Exact dimer ground states of a spin-1 chain with two dimers per cell

Each cell n ∈ ℤ has spins aₙ, bₙ, cₙ and dₙ of length 1 (ħ = 1), in that order. With Tₙ = aₙ + bₙ and Uₙ = cₙ + dₙ,

H = D + λV, D = Σₙ [0.5 Tₙ² + 0.5 Uₙ²], V = Σₙ [dₙ·Tₙ + aₙ·Uₙ + aₙ₊₁·Uₙ].

Singlets on these dimers have energy 0. Bracket the range −λ₋ ≤ λ ≤ λ₊ in which no state is lower.

Bounds are rounded outwards (lower ones down, upper ones up), but values after ≈ are rounded to the nearest. Percentages come from the printed bounds.

If C is a spin, or a sum of spins, outside a dimer of total spin T, and has length at most ℓ, then −r T²/2 ≤ C·T ≤ ℓ T²/2, with r = 1 for ℓ = ½ and ℓ + 1 otherwise, the triplet being the worst case. H ≥ 0 as long as each dimer's term in D pays for its terms in λV.

For λ > 0, the terms of V, grouped by dimer, obey dₙ·Tₙ ≥ −2 Tₙ²/2 and (aₙ + aₙ₊₁)·Uₙ ≥ −3 Uₙ²/2, so λ₊ ≥ 1/3. H is also the sum of the translates of

0.5 T₂² + 0.21 U₁² + 0.29 U₂² + λ[d₂·T₂ + a₂·U₂ + a₂·U₁],

which on c₁…d₂ first turns negative at |λ| = 0.6826 for total spin 0, 0.5001 for 1, 0.5154 for 2 and 0.6023 for 3 (and no sooner for any other), so λ₊ ≥ 0.5.

Any state with ⟨λV⟩ < 0 wins once |λ| > ⟨D⟩/|⟨V⟩|. Trial states that gained little or nothing are left out. As a product state that repeats every two cells, couple a₁ + a₂ (spin 2) with d₁ to total spin 1, pointing up, so that, for example, ⟨a₁·d₁⟩ = −3/2, ⟨aᶻ₁⟩ = 3/4 and ⟨dᶻ₁⟩ = −1/2; likewise b₂ + c₂ with d₂, pointing down; point b₁, c₁ down. Per cell this has ⟨D⟩ = 91/32 and ⟨V⟩ = −7/2, so λ₊ ≤ 13/16 ≈ 0.8125. The best state of a finite run, with singlets elsewhere, gives λ₊ ≤ 0.6554 on a₁…d₁ (total spin 1), 0.5553 on a₁…b₂ (1) and 0.5376 on a₁…d₂ (1). Matrix-product states of bond dimension χ give λ₊ ≤ 0.9882/1.8489 ≤ 0.5345 (χ = 8) and 1.0086/1.8956 ≤ 0.5321 (χ = 16). The shares printed above for c₁…d₂ are rounded, so its optimized bound below is higher. Sharing each term among its copies in a cluster, equally or optimally, gives these lower bounds on λ₊:

best cluster tried of each length | equal shares | optimized | short of 0.5321 by | time
a₁…a₂ | 0.392 | 0.392 | 26% | 0.04 s
c₁…d₂ | 0.470 | 0.502 | 5.7% | 0.08 s
b₁…d₂ | 0.470 | 0.502 | 5.7% | 0.3 s
a₁…d₂ | 0.397 | 0.507 | 4.7% | 4 s

So 0.507 ≤ λ₊ ≤ 0.5321. The lower bound comes from the row a₁…d₂, and the upper from the state with χ = 16, by separate certificates that are not printed.

For λ < 0, the terms of −V, grouped by dimer, obey −dₙ·Tₙ ≥ −Tₙ²/2 and −(aₙ + aₙ₊₁)·Uₙ ≥ −2 Uₙ²/2, so λ₋ ≥ 1/2. H is also the sum of the translates of

0.5 T₂² + 0.275 U₁² + 0.225 U₂² + λ[d₂·T₂ + a₂·U₂ + a₂·U₁],

which on c₁…d₂ first turns negative at |λ| = 0.6924 for total spin 1, 0.6777 for 2, 0.7455 for 3 and 0.8394 for 4 (and no sooner for any other), so λ₋ ≥ 0.677.

As a product state that repeats every cell, couple a₁ + c₁ (spin 2) with b₁ to total spin 1, pointing up, so that, for example, ⟨a₁·b₁⟩ = −3/2, ⟨aᶻ₁⟩ = 3/4 and ⟨bᶻ₁⟩ = −1/2; point d₁ up. Per cell this has ⟨D⟩ = 13/4 and ⟨V⟩ = 53/16, so λ₋ ≤ 52/53 ≈ 0.9811. Finite runs give λ₋ ≤ 0.7942 on a₁…b₂ (total spin 1) and 0.7668 on a₁…d₂ (1). Matrix-product states give λ₋ ≤ 1.5431/2.1571 ≤ 0.7154 (χ = 4), 1.3721/1.9736 ≤ 0.6953 (χ = 8) and 1.3632/1.9639 ≤ 0.6942 (χ = 16). The shares printed above for c₁…d₂ are rounded, so its optimized bound below is higher. Clusters give these lower bounds on λ₋:

best cluster tried of each length | equal shares | optimized | short of 0.6942 by | time
a₁…a₂ | 0.638 | 0.638 | 8.1% | 0.03 s
c₁…d₂ | 0.675 | 0.678 | 2.3% | 0.07 s
b₁…d₂ | 0.675 | 0.678 | 2.3% | 0.2 s
a₁…d₂ | 0.539 | 0.683 | 1.6% | 4 s

So 0.683 ≤ λ₋ ≤ 0.6942. The lower bound comes from the row a₁…d₂, and the upper from the state with χ = 16, by separate certificates that are not printed.